Quantum free energy of a tilted Mexican hat at T = 1

With ħ and Boltzmann's constant 1, H = (p_x² + p_y²)/2 + V on the whole plane, and V = −2x² + (1/4)x − 2y² + (1/4)(x² + y²)². Bound F = −T ln Z, where Z = tr e^(−H/T).

Bounds are rounded outwards (lower ones down, upper ones up), and the gaps between them come from the printed numbers, unless stated otherwise.

Expanded, V = (1/4)x⁴ + (1/2)x²y² + (1/4)y⁴ − 2x² − 2y² + (1/4)x.

Take a Gaussian state centred at (−11/7, 0) with covariances [2/7, 0; 0, 6/7] in position and [4/3, 0; 0, 1] in momentum. By Wick, ⟨x⁴⟩ ≈ 10.5760, ⟨x²y²⟩ ≈ 2.36152, ⟨y⁴⟩ ≈ 2.20408, ⟨x²⟩ ≈ 2.7551 and ⟨y²⟩ ≈ 0.857143, so ⟨H⟩ ≈ 1.16667 + 2.64400 + 1.18076 + 0.55102 − 5.51020 − 1.71429 − 0.39286 ≈ −2.07490. The covariances' product has eigenvalues (n + ½)² = 8/21, 6/7, and those Bose occupations give the entropy S = Σ[(n + 1)ln(n + 1) − n ln n] ≈ 1.24445. Any state has ⟨H⟩ − TS ≥ F (Gibbs–Bogoliubov), so F ≤ −3.3193.

Oscillator states |n,m⟩ of frequencies 6/7 and 6/7 about (−1/7, 0) have ⟨H⟩ ≈ 0.510417n² + 0.680556nm + 0.510417m² − 1.01835n − 1.04216m − 1.27682, whose lowest values are −1.809, −1.785, −1.636, −1.319, −1.277, −1.272. By Peierls's inequality their Boltzmann factors sum to at most Z, so all those with n, m ≤ 17 together give F ≤ −3.5145.

From below, V = (1/4)x² + (1/4)y² + (1/4)x − 81/16 + P with P = (1/4)(x² + y² − 9/2)² ≥ 0. Dropping P lowers every level, and leaves a harmonic well with floor −41/8 at (−1/2, 0) and ω² = 1/2, 1/2. The floor plus Σ T ln(2 sinh(ω/2T)), about −5.12500 − 0.32583 − 0.32583, gives F ≥ −5.7767.

Golden–Thompson, tr e^(A+B) ≤ tr e^A e^B, puts F above its classical value: Z ≤ (T/2π) ∫e^(−V/T). The first factor is 0.15915, and interval arithmetic puts the integral at most 645.4, so F ≥ −4.6320.

Jensen's inequality for paths about their centroid (Feynman–Hibbs) smears V with variance 1/(12T) = 1/12 into (1/4)x⁴ + (1/2)x²y² + (1/4)y⁴ − (11/6)x² − (11/6)y² + (1/4)x − 23/72. The same formula then bounds Z from below, with an integral of at least 465.36, so F ≤ −4.3049.

Another split, picked for its gap in a larger basis, is V = (3/2)x² + (3/2)y² + (1/4)x − 49/4 + P with P = (1/4)(x² + y² − 7)². Now keep P, and let Π project on the harmonic well's states of few quanta. The levels of ΠHΠ bound F from above. Replacing P by the smaller PΠ(ΠPΠ)⁻¹ΠP (Bazley–Fox) bounds it from below, and changes only finitely many harmonic levels, so the rest sum exactly. Gaps are relative to the estimated mean energy above V's minimum, Δ ≈ 2.43.
quanta | states | F ≥ | F ≤ | gap/Δ | time
1 | 3 | −8.495 | −1.241 | 299% | <0.01 s
2 | 6 | −7.177 | −2.273 | 202% | <0.01 s
4 | 15 | −5.049 | −3.694 | 56% | <0.01 s
6 | 28 | −4.384 | −4.242 | 5.8% | 0.01 s
8 | 45 | −4.336 | −4.310 | 1.1% | 0.01 s
12 | 91 | −4.3283 | −4.3271 | 0.049% | 0.02 s
16 | 153 | −4.328005 | −4.327944 | 0.0025% | 0.05 s
22 | 276 | −4.3279911 | −4.3279905 | 2.5×10⁻⁵% | 0.2 s
With 28 states the first levels lie in [−2.99, −2.95], [−2.65, −2.57], [−2.40, −2.34], [−2.04, −1.97], [−2.01, −1.94], [−1.42, −1.10]. With the first split, 45 states would leave an unrounded gap of 11% of Δ. That split's harmonic bound beats the first row's lower bound.

These are the bounds on F over a range of temperatures, with each simple method's parameters chosen anew.
T | harmonic: F ≥ | classical: F ≥ | 276 states | Gaussian: F ≤ | Peierls: F ≤ | Hibbs: F ≤
2 | −9.000 | −7.211 | [−7.040, −7.039] | −5.695 | −6.226 | −7.035
1 | −5.777 | −4.632 | [−4.328, −4.327] | −3.319 | −3.514 | −4.304
1/2 | −4.590 | −3.885 | [−3.366, −3.365] | −2.873 | −2.886 | −3.254
1/4 | −4.211 | −3.831 | [−3.058, −3.057] | −2.797 | −2.798 | −2.658